Building the Kantorovich potential of four dipoles on 7 sites of a triangular lattice

A finite lattice model has four dipoles, at most one per site. Along two unit vectors at 60°, the sites are A (2,0), B (1,1), C (2,1), D (0,2), E (1,2), F (2,2), G (0,3):

    A
   B C
  D E F
   G

The dipolar pair energy 400/r³ is rounded to w = 400, 77, 50, 22 at squared distances r² = 1, 3, 4, 7. The mean occupations are ρ = A 0.3, B 0.7, C 0.3, D 0.8, E 0.9, F 0.4, G 0.6. A plan is a mixture of configurations (lists of occupied sites) with these means, and V is the least mean repulsion of any plan. No quantum state with these occupations has less.

The pair energies are
    B   C   D   E   F   G
A 400 400  50  77  50  22
B     400 400 400  77  77
C          77 400 400  50
D             400  50 400
E                 400 400
F                      77

Given any potential u on the sites, call a configuration's repulsion minus its sum of u its net energy. If c is the lowest of the 35 net energies, averaging gives V ≥ c + Σ u_i ρ_i. Start from u = 0. The lowest configuration is ADFG, so V ≥ c = 50 + 50 + 22 + 50 + 400 + 77 = 649.

If every lowest configuration has at most k dipoles in a set S, but ρ(S) > k, raising u on S by δ gains δ(ρ(S) − k), until a fuller configuration ties. Each step scans many sets for an S with a large gain. It lists the configurations that are lowest, then one that ties with them soonest and its present net energy.
1. S = BCDE has ρ = 2.7 but gets 1 from ADFG. ACDG has 2 there, at 999, so δ = 350. Now u = (0, 350, 350, 350, 350, 0, 0), c = 299, V ≥ 1244.
2. S = EG has ρ = 1.5 but gets 1 from ACDG, ADFG. ACEG has 2 there, at 1349 − 350 − 350 = 649, so δ = 350. Now u = (0, 350, 350, 350, 700, 0, 350), c = −51, V ≥ 1419.
3. S = BDE has ρ = 2.4 but gets at most 2 from ACDG, ACEG, ADEG, ADFG. ABDE has 3 there, at 1727 − 350 − 350 − 700 = 327, so δ = 378. Now u = (0, 728, 350, 728, 1078, 0, 350), c = −807, V ≥ 1570.2.
4. S = CFG has ρ = 1.3 but gets at most 1 from ABDE, ADEG, BCDE, BDEF, BDEG. BCEG has 2 there, at 1727 − 728 − 350 − 1078 − 350 = −779, so δ = 28. Now u = (0, 728, 378, 728, 1078, 28, 378), c = −835, V ≥ 1578.6.
5. S = ABCDFG has ρ = 3.1 but gets 3 from ADEG, BCDE, BCEG, BDEF, BDEG, CDEG. BCDG has 4 there, at 1404 − 728 − 378 − 728 − 378 = −808, so δ = 27. Now u = (27, 755, 405, 755, 1078, 55, 405), c = −916, V ≥ 1581.3.

The lowest configurations can now be mixed into ρ, and such a plan attains the bound:
probability | configuration | repulsion | sum of u
0.4 | BDEF | 400 + 400 + 77 + 400 + 50 + 400 = 1727 | 2643
0.3 | ADEG | 50 + 77 + 22 + 400 + 400 + 400 = 1349 | 2265
0.2 | BCEG | 400 + 400 + 77 + 400 + 50 + 400 = 1727 | 2643
0.1 | BCDG | 400 + 400 + 77 + 77 + 50 + 400 = 1404 | 2320
Hence V = 0.4·1727 + 0.3·1349 + 0.2·1727 + 0.1·1404 = 1581.3, which is 253.31 below the mean field, Σ_{i<j} w_ij ρ_i ρ_j = 1834.61. Relative to that 253.31, the gap was 368% initially, 133% after step 1, 4.4% after step 3 and 1.1% after step 4.